Entropy of the hard-core lattice gas on the king's-move lattice

The infinite king's-move lattice has a site at each integer (x,y). Bonds join sites that differ by (1,0), (0,1), (1,−1) or (1,1). Each site holds n = 0 or 1 particles. The Boltzmann weight has a factor (1 − nᵢnⱼ) for each bond. Z sums these weights on a box of N sites with free boundaries. Bound p = lim (ln Z)/N, the entropy per site.

Bounds are rounded outwards (lower ones down, upper ones up). Gaps and percentages come from the printed numbers.

Give the states 0, 1 independent probabilities (1, 0) on every site, which breaks no exclusion. No state has an entropy above p, so p ≥ 0.0000.

Order the sites by y, then x, and write the weight as a product of one factor W per site, which depends on that site and on a few earlier ones, its shield. Summing over the last site turns its W into a number R(shield), and so on backwards, so each site multiplies Z by between min R and max R. Moving a positive factor from some sites in one W to their translates in another leaves p unchanged, and can make R more even. Site 0 is the origin, and its shield is the first k of 1, 2, … = (−1,0), (1,−1), (0,−1), (−1,−1), (2,−1), (−2,0), (3,−1), (−3,0), (4,−1), (−4,0), (5,−1), (−5,0), (6,−1), (−6,0). States that break an exclusion within the shield cannot occur, and are left out.

With nothing moved, only the sites that interact with site 0 matter.
With the exclusion already obeyed on 1–3, 2–3, 1–4 and 3–4, W = (1 − n₀n₁)(1 − n₀n₂)(1 − n₀n₃)(1 − n₀n₄), so R(0000) = 2, and otherwise R = 1.
Hence 1 ≤ e^p ≤ 2, and 0.000 ≤ p ≤ 0.694.

At k = 4, move factors from 1 to 0; 2 to 0; 3 to 0 and 4 to 0.
With the exclusion already obeyed on 1–3, 2–3, 1–4 and 3–4, W = (1 − n₀n₁)(1 − n₀n₂)(1 − n₀n₃)(1 − n₀n₄) · (5/6)^(3n₀ − n₁ − n₂ − n₄) · (5/7)^(n₀ − n₃), so R(0000) = 1 + 0.413 = 1.413, R(0001) = R(0100) = R(1000) = 1.200, R(0010) = 1.400, R(0101) = R(1100) = 1.440.
Hence, rounding outwards, 1.200 ≤ e^p ≤ 1.440, and 0.182 ≤ p ≤ 0.365.

Next, arbitrary moved factors are optimized for each side separately, the lower one by a local search. The upper bound is then the Markov entropy decomposition, which replaces the entropy per site by that of a site given its shield. Gaps are relative to Δ ≈ 0.295, the midpoint of the best bounds.
k | shield states | p ≥ | p ≤ | gap/Δ | time
4 | 7 | 0.281 | 0.323 | 14% | 0.1 s
5 | 11 | 0.281 | 0.323 | 14% | 0.1 s
6 | 16 | 0.281 | 0.299 | 6.1% | 0.1 s
7 | 26 | 0.2914 | 0.2988 | 2.5% | 0.2 s
8 | 44 | 0.2928 | 0.2988 | 2.0% | 0.2 s
10 | 113 | 0.2928 | 0.2954 | 0.88% | 0.2 s
12 | 298 | 0.2943 | 0.2954 | 0.37% | 0.5 s
14 | 778 | 0.29432 | 0.29479 | 0.16% | 2 s

Adding (3,−1) at k = 7 divides the gap by 2.4, while adding (2,−1) at k = 5 doesn't change it to the digits shown. The Bethe approximation, 0.3170, lies 7.5% of Δ above the best upper bound. At k = 12, the upper bound is 0.694 with nothing moved, 0.3223 with one-site factors, 0.2964 with pairs and 0.2954 with triples, as with all factors.

The local distribution that attains the k = 14 upper bound has, uncertified, ⟨nᵢ⟩ = 0.137, against 0 in the product state. With an added weight w^(nᵢ) for each site, w = 20/21 gives p ≤ 0.28814 and w = 21/20 gives p ≤ 0.30152. As p is convex in ln w, with slope ⟨nᵢ⟩, chords to p ≥ 0.29432 prove 0.126 ≤ ⟨nᵢ⟩ ≤ 0.148, averaged over sites.